Spin-3/2 Ising model on the pyrochlore lattice, with J₁, J₂, J₃, h and D

The infinite pyrochlore lattice has sites (0,0,0), (1,1,0), (1,0,1), (0,1,1), repeated with periods (2,2,0), (2,0,2) and (0,2,2), with metric R² = x² + y² + z². Each site has a doubled spin S = ±1 or ±3, and H = Σ J SᵢSⱼ + Σ D Sᵢ² − Σ h Sᵢ, counting each pair once, with couplings labelled by symmetry class.

class | R² | example | pairs per site
1 | 2 | (0,0,0) to (1,1,0) | 3
2 | 6 | (0,0,0) to (2,−1,1) | 6
3 | 8 | (0,0,0) to (−2,2,0), no site at its midpoint | 3

Bound the ground-state energy per site, E₀, for (J₁, J₂, J₃, h, D) = (5, −2, 5, 46, 19), (5, −1, 5, 177, 11), (5, −2, 3, 1, 16), (4, 1, 1, 4, 1), (3, 1, 1, 80, 4), (20, 13, 11, 580, 1) and (−3, 1, 1, 17, 1).

With spatial averages M = ⟨S⟩, Q = ⟨S²⟩ and C = ⟨SᵢSⱼ⟩, the energy per site is E = 3J₁C₁ + 6J₂C₂ + 3J₃C₃ − hM + DQ. An inequality that holds in every state of a small cluster can be averaged over all the cluster's symmetry images. That makes it a linear constraint on these moments in any configuration, periodic or not. Below, a, b, c, … are the values on a cluster's sites, in order, and brackets give the classes of their pairs. Each step adds a constraint that the last optimum violates, and minimizes E again. The steps were picked from a wider search, with the final certificate known.

For (5, −2, 5, 46, 19), E = −46M + 19Q + 15C₁ − 12C₂ + 15C₃. Term by term, E ≥ −497 at the moments (M, Q, C₁, C₂, C₃) = (3, 1, −9, 9, −9).
On the site a (0,0,0), ⟨(a−2)²⟩ = 4 − 4M + Q ≥ 1, as the sum is odd, so L₁ = 3 − 4M + Q ≥ 0. It was −8 at the last optimum; now linear programming gives E ≥ −405 at (1, 1, −9, 9, −9).
On (0,0,0), (−2,2,0) [in class 3], (a+b−1)² ≥ 1 gives L₂ = −2M + Q + C₃ ≥ 0. It was −10; now E ≥ −255 at (3, 9, −9, 9, −3).
On (0,0,0), (1,1,0) [in class 1], (a+b−1)² ≥ 1 gives L₃ = −2M + Q + C₁ ≥ 0. It was −6; now E ≥ −207 at (0, 9, −9, 9, −9).
On the triangle a (2,2,0), b (0,1,1), c (2,0,2) [ab, bc in class 2; ac in 3], (a−b+c)² ≥ 1 gives L₄ = −1 + 3Q − 4C₂ + 2C₃ ≥ 0. It was −28; now E ≥ −123 at (0, 9, −9, 2, −9).
On (0,0,0), (−2,2,0), (−2,0,2) [all pairs in class 3], (a+b+c−2)² ≥ 1 gives L₅ = 1 − 4M + Q + 2C₃ ≥ 0. It was −8; now E ≥ −87 at (0, 9, −9, 4, −5).
On the regular tetrahedron a (0,0,0), b (1,1,0), c (1,0,1), d (0,1,1) [all pairs in class 1], ⟨(a+b+c+d−3)²⟩ = 9 − 24M + 4Q + 12C₁ ≥ 1, so L₆ = 2 − 6M + Q + 3C₁ ≥ 0. It was −16; now E ≥ −17 at (−3, 1, −7, −3, −7).
On the sites of L₆, ⟨(a+b+c+d−1)²⟩ = 1 − 8M + 4Q + 12C₁ ≥ 1, so L₇ = −2M + Q + 3C₁ ≥ 0. It was −14; now E ≥ −10 at (1/2, 1, 0, 1/2, 0).
The certificate is E + 10 = 3L₄ + (9/2)L₅ + (9/2)L₆ + (1/2)L₇ + (1/2)(−1 + Q), in which no term is negative. From above, a search of periodic cells suggests S = −1 at (0,0,0), (3,2,1), (1,3,2), (2,1,3); otherwise S = +1, with periods (4,0,0), (0,4,0), (0,0,4) (16-site cell). Per cell SᵢSⱼ sums to 0 over 48, 48 over 96 and 0 over 48 pairs, which matches the optimum, so E₀ = −10.
Relative to the ordering energy (a uniformly random configuration’s energy minus this one’s), 95 + 10 = 105, the gap went 464%, 376%, 233%, 188%, 108%, 73%, 6.7%, 0, and dropping one constraint reopens it to 97% (L₄), 30% (L₅), 39% (L₆) or 6.7% (L₇). For general couplings the multipliers are −3J₂/2 on L₄, (3J₂ + 3J₃)/2 on L₅, (h − 2J₁ − 6J₂ − 6J₃)/4 on L₆, (6J₁ + 6J₂ + 6J₃ − h)/4 on L₇ and (6J₂ + 2D − 2J₁ − 3J₃)/2 on (−1 + Q). Varying h alone, the proof holds for 28 ≤ h ≤ 48. Above 48 the structure is beaten by S = +1 everywhere, with moments (1, 1, 1, 1, 1).

For (5, −1, 5, 177, 11), E = −177M + 11Q + 15C₁ − 6C₂ + 15C₃. With L₁ to L₇, E ≥ −424 at (3, 9, 7/3, 7, 1).
On the sites of L₂, −3a − 3b + ab ≥ −9 in all 4² states, so L₈ = 9 − 6M + C₃ ≥ 0. It was −8; now E ≥ −316 at (3, 9, 7/3, 9, 9).
On the sites of L₃, −3a − 3b + ab ≥ −9 in all 4² states, so L₉ = 9 − 6M + C₁ ≥ 0. It was −20/3; now E ≥ −967/4 at (7/4, 4, 3/2, 7/2, 3/2).
On the sites of L₄, (a−b+c−2)² ≥ 1 gives L₁₀ = 3 − 4M + 3Q − 4C₂ + 2C₃ ≥ 0. It was −3; now E ≥ −949/4 at (7/4, 4, 3/2, 11/4, 3/2).
On the sites of L₆, ⟨(a+b+c+d−9)²⟩ = 81 − 72M + 4Q + 12C₁ ≥ 1, so L₁₁ = 20 − 18M + Q + 3C₁ ≥ 0. It was −3; now E ≥ −449/2 at (5/2, 7, 6, 13/2, 6).
The certificate is E + 449/2 = (9/4)L₁ + 12L₈ + (9/4)L₉ + (3/2)L₁₀ + (17/4)L₁₁. Take S = +1 at (0,0,0), (3,2,1), (1,3,2), (2,1,3); otherwise S = +3, with periods (4,0,0), (0,4,0), (0,0,4) (16-site cell). Per cell SᵢSⱼ sums to 288 over 48, 624 over 96 and 288 over 48 pairs, which matches the optimum, so E₀ = −449/2.
Relative to the ordering energy, 55 + 449/2 = 559/2, the gap went 71%, 33%, 6.2%, 4.6%, 0, and dropping one constraint reopens it to 3.8% (L₁), 31% (L₈), 0.54% (L₉), 3.2% (L₁₀) or 4.6% (L₁₁). The simpler choice of S = +1 where 5x + 3y + z ≡ 0 mod 12; otherwise S = +3 (12-site cell) has moments (5/2, 7, 6, 58/9, 56/9), so the certificate's nonzero terms are L₈ = 2/9 and L₁₀ = 2/3, and it lies 12·(2/9) + (3/2)·(2/3) = 11/3 above the lower bound.

For (5, −2, 3, 1, 16), E = −M + 16Q + 15C₁ − 12C₂ + 9C₃. With L₁ to L₁₁, E ≥ −43 at (−3, 1, −7/3, −3, −7).
On the sites of L₂, (a+b+1)² ≥ 1 gives L₁₂ = 2M + Q + C₃ ≥ 0. It was −12; now E ≥ −15 at (−3, 9, −5, 5, −3).
On the sites of L₆, ⟨(a+b+c+d+1)²⟩ = 1 + 8M + 4Q + 12C₁ ≥ 1, so L₁₃ = 2M + Q + 3C₁ ≥ 0. It was −12; now E ≥ 2 at (0, 1, −1/3, 0, −1).
On the sites of L₅, (a+b+c)² ≥ 1 gives L₁₄ = −1 + 3Q + 6C₃ ≥ 0. It was −4; now E ≥ 4 at (0, 1, −1/3, 1/3, −1/3).
The certificate is E − 4 = 3L₄ + (11/4)L₇ + (9/4)L₁₃ + (1/2)L₁₄ + (1/2)(−1 + Q). Take S = −1 where 2x + y ≡ 0, 3 mod 4; otherwise S = +1 (8-site cell). Per cell SᵢSⱼ sums to −8 over 24, 16 over 48 and −8 over 24 pairs, which matches the optimum, so E₀ = 4.
Relative to the ordering energy, 80 − 4 = 76, the gap went 62%, 25%, 2.6%, 0, and dropping one constraint reopens it to 16% (L₄), 3.6% (L₇), 25% (L₁₃) or 2.6% (L₁₄). As C₂ = 1/3 − (1/4)L₄ + (1/12)L₁₄ + (1/2)(−1 + Q), any configuration within ε of E₀ has 1/3 − (1/12)ε ≤ C₂ ≤ 1/3 + ε.

For (4, 1, 1, 4, 1), E = −4M + Q + 12C₁ + 6C₂ + 3C₃. With L₁ to L₁₄, E ≥ −94 at (0, 9, −3, −9, −13/3).
On the sites of L₅, ab + ac + bc ≥ −9 in all 4³ states, so L₁₅ = 3 + C₃ ≥ 0. It was −4/3; now E ≥ −90 at (0, 9, −3, −9, −3).
On a (1,1,0), b (2,2,0), c (1,0,1), d (0,1,1), e (2,0,2), add these lines, whose means follow the arrows:
  ab + ac + ad + cd + ce → 5C₁
  ae + bc + bd + de → 4C₂
  be → C₃
Over 4⁵ states the least sum is −18, so L₁₆ = 18 + 5C₁ + 4C₂ + C₃ ≥ 0. It was −36; now E ≥ −73/2 at (1/2, 9, −8/3, −5/12, −3).
On the regular tetrahedron a (0,0,0), b (1,1,0), c (1,0,1), d (0,1,1), add:
  −3(a + b + c + d) → −12M
  ab + ac + ad + bc + bd + cd → 6C₁
Over 4⁴ states the least sum is −18, so L₁₇ = 3 − 2M + C₁ ≥ 0. It was −2/3; now E ≥ −36 at (0, 9, −3, 0, −3).
The certificate is E + 36 = (5/4)L₇ + (3/2)L₁₅ + (3/2)L₁₆ + (3/4)L₁₇ + (1/4)(9 − Q). Take S = −3 at (0,0,0), (1,5,0), (1,0,1), (3,2,1), (2,3,1), (0,5,1), (0,2,2), (1,3,2); otherwise S = +3, with periods (2,0,2), (2,4,−2), (−2,4,2) (16-site cell). Per cell SᵢSⱼ sums to −144 over 48, 0 over 96 and −144 over 48 pairs, which matches the optimum, so E₀ = −36.
Relative to the ordering energy, 5 + 36 = 41, the gap went 141%, 132%, 1.2%, 0, and dropping one constraint reopens it to 1.8% (L₇), 4.9% (L₁₅), 132% (L₁₆) or 1.2% (L₁₇). For general couplings the multipliers are (6J₁ − 15J₂ − h)/4 on L₇, (6J₃ − 3J₂)/2 on L₁₅, 3J₂/2 on L₁₆, (15J₂ + 3h − 6J₁)/4 on L₁₇ and (6J₁ − 15J₂ − h − 4D)/4 on (9 − Q). Varying D alone, the proof holds for D ≤ 5/4.

For (3, 1, 1, 80, 4), E = −80M + 4Q + 9C₁ + 6C₂ + 3C₃. With L₁ to L₁₇, E ≥ −154 at (5/2, 7, 6, −9, 6).
On (0,0,0), (2,−1,1) [in class 2], (a+b−1)² ≥ 1 gives L₁₈ = −2M + Q + C₂ ≥ 0. It was −7; now E ≥ −1314/11 at (18/11, 9, 9/11, −63/11, 9/11).
On a (1,1,0), b (2,2,0), c (1,0,1), d (0,1,1), e (2,0,2), f (0,2,2) [ab, ac, ad, cd, ce, df in 1; ae, af, bc, bd, cf, de in 2; be, bf, ef in 3], ⟨(a+b+c+d+e+f−11)²⟩ = 121 − 132M + 6Q + 12C₁ + 12C₂ + 6C₃ ≥ 1, so L₁₉ = 20 − 22M + Q + 2C₁ + 2C₂ + C₃ ≥ 0. It was −16; now E ≥ −74 at (3/2, 3, 4/3, 0, 22/3).
On the sites of L₃, (a+b−3)² ≥ 1 gives L₂₀ = 4 − 6M + Q + C₁ ≥ 0. It was −2/3, but (3/2, 4, 1, −1, 9) still reaches −74.
On the sites of L₆, ⟨(a+b+c+d−7)²⟩ = 49 − 56M + 4Q + 12C₁ ≥ 1, so L₂₁ = 12 − 14M + Q + 3C₁ ≥ 0. It was −2; now E ≥ −72 at (2, 5, 11/3, 4/3, 9).
The certificate is E + 72 = 3L₁₉ + L₂₁. Take S = +3 at (0,0,0), (1,5,0), (1,0,1), (3,2,1), (2,3,1), (0,5,1), (0,2,2), (1,3,2); otherwise S = +1, with periods (2,0,2), (2,4,−2), (−2,4,2) (16-site cell). Per cell SᵢSⱼ sums to 176 over 48, 384 over 96 and 176 over 48 pairs, and the moments are (2, 5, 11/3, 4, 11/3), so E₀ = −72.
Relative to the ordering energy, 20 + 72 = 92, the gap went 89%, 52%, 2.2%, 2.2%, 0, and dropping one constraint reopens it to 52% (L₁₉) or 2.2% (L₂₁). In this structure (0,2,2) and (1,2,7) and their periodic copies can each change at no cost, and no two share a term, so the residual entropy is at least (1/8) ln 2 per site.

For (20, 13, 11, 580, 1), E = −580M + Q + 60C₁ + 78C₂ + 33C₃. With L₁ to L₂₁, E ≥ −49940/53 at (41/53, 9, 157/53, −395/53, −3).
On the sites of L₁₈, −3a − 3b + ab ≥ −9 in all 4² states, so L₂₂ = 9 − 6M + C₂ ≥ 0. It was −164/53; now E ≥ −42860/49 at (41/49, 9, 9/49, −195/49, −3).
On a (1,1,0), b (2,2,0), c (1,0,1), d (2,0,2), e (0,2,2), add:
  −6(a + b + c + d + e) → −30M
  ab + ac + cd → 3C₁
  ad + ae + bc + ce → 4C₂
  bd + be + de → 3C₃
Over 4⁵ states the least sum is −36, so L₂₃ = 36 − 30M + 3C₁ + 4C₂ + 3C₃ ≥ 0. It was −660/49; now E ≥ −13072/17 at (15/17, 7, −21/17, −63/17, 3).
On (2,2,0), (1,0,1), (3,1,2) [all pairs in class 2], (a+b+c−2)² ≥ 1 gives L₂₄ = 1 − 4M + Q + 2C₂ ≥ 0. It was −50/17; now E ≥ −766 at (8/7, 55/7, −5/7, −15/7, 3).
On a (1,1,0), b (2,2,0), c (1,0,1), d (0,1,1), e (2,0,2), f (0,2,2), add:
  −9(a + b + c + d + e + f) → −54M
  ab + ac + ad + cd + ce + df → 6C₁
  ae + af + bc + bd + cf + de → 6C₂
  be + bf + ef → 3C₃
Over 4⁶ states the least sum is −63, so L₂₅ = 21 − 18M + 2C₁ + 2C₂ + C₃ ≥ 0. It was −16/7; now E ≥ −712 at (1, 9, 1, −3, 1).
The certificate is E + 712 = (1/2)L₂₂ + 2L₂₃ + (31/4)L₂₄ + 27L₂₅ + (27/4)(9 − Q). Take S = −3 where z ≡ 0 mod 3; otherwise S = +3 (12-site cell). Per cell SᵢSⱼ sums to 36 over 36, −216 over 72 and 36 over 36 pairs, which matches the optimum, so E₀ = −712.
Relative to the ordering energy, 5 + 712 = 717, the gap went 32%, 23%, 7.9%, 7.5%, 0, and dropping one constraint reopens it to 0.21% (L₂₂), 1.7% (L₂₃), 2.9% (L₂₄) or 7.5% (L₂₅). The simpler choice of S = −3 at (0,1,1), (1,4,1); otherwise S = +3, with periods (2,0,2), (0,2,2), (2,2,−4) (8-site cell) has moments (3/2, 9, 0, 3/2, 3), so the certificate's nonzero terms are L₂₂ = 3/2, L₂₃ = 6 and L₂₄ = 7, and it lies (1/2)·(3/2) + 2·6 + (31/4)·7 = 67 above the lower bound.

For (−3, 1, 1, 17, 1), E = −17M + Q − 9C₁ + 6C₂ + 3C₃. With L₁ to L₂₅, E ≥ −116 at (1, 9, 9, −3, −3).
On a (3,0,−1), b (2,1,−1), c (0,0,0), d (1,1,0), e (2,2,0), f (2,−1,1), g (1,0,1), add:
  12d − 6(a + b + c + e + f + g) → −24M
  3d² → 3Q
  −2(ab + fg) − 4(cd + de) − 8(bd + dg) → −28C₁
  4(bc + eg) + 2(ae + bg + cf) → 14C₂
  2(ag + bf) → 4C₃
Over 4⁷ states the least sum is −135, so L₂₆ = 135 − 24M + 3Q − 28C₁ + 14C₂ + 4C₃ ≥ 0. It was −168; now E ≥ −664/11 at (1, 9, 39/11, −21/11, −3).
On the tetrahedron a (0,0,0), b (−2,2,0), c (0,1,1), d (−2,0,2), add:
  −3(a + b + c + d) → −12M
  ac → C₁
  bc + cd → 2C₂
  ab + ad + bd → 3C₃
Over 4⁴ states the least sum is −18, so L₂₇ = 18 − 12M + C₁ + 2C₂ + 3C₃ ≥ 0. It was −36/11; now E ≥ −414/7 at (9/7, 9, 27/7, −9/7, −9/7).
The certificate is E + 414/7 = (32/147)L₈ + (13/42)L₂₂ + (199/588)L₂₆ + (10/21)L₂₇ + (3/196)(9 − Q). Take S = −3 at (0,−1,−1), (−1,0,−1), (−1,−1,0), (−4,0,0), (0,0,0), (1,1,0), (1,0,1), (0,1,1), (0,0,4), (1,1,4), (3,3,4), (1,0,5), (0,1,5), (0,3,7); otherwise S = +3, with periods (2,4,−2), (−2,4,2), (6,0,6) (48-site cell). Per cell SᵢSⱼ sums to 648 over 144, 0 over 288 and −216 over 144 pairs, and the moments are (5/4, 9, 9/2, 0, −3/2), so −414/7 ≤ E₀ ≤ −229/4. The gap, (13/42)·(3/2) + (10/21)·3 = 53/28, comes from L₂₂ = 3/2 and L₂₇ = 3. The search did not close it.
Relative to the ordering energy, 5 + 229/4 = 249/4, the gap went 94%, 5.0%, 3.0%, and dropping one constraint widens it to 3.8% (L₈), 94% (L₂₆) or 5.0% (L₂₇). Dropping just L₂₂ costs nothing. The simpler choice of S = −3 at (0,0,0), (3,3,0), (3,0,3), (0,3,3); otherwise S = +3, with periods (4,0,0), (0,4,0), (0,0,4) (16-site cell) has moments (3/2, 9, 9/2, 0, 0), so the certificate's nonzero term is L₂₇ = 9/2, and it lies (10/21)·(9/2) = 15/7 above the lower bound.

The searches whose results were kept took 4 s.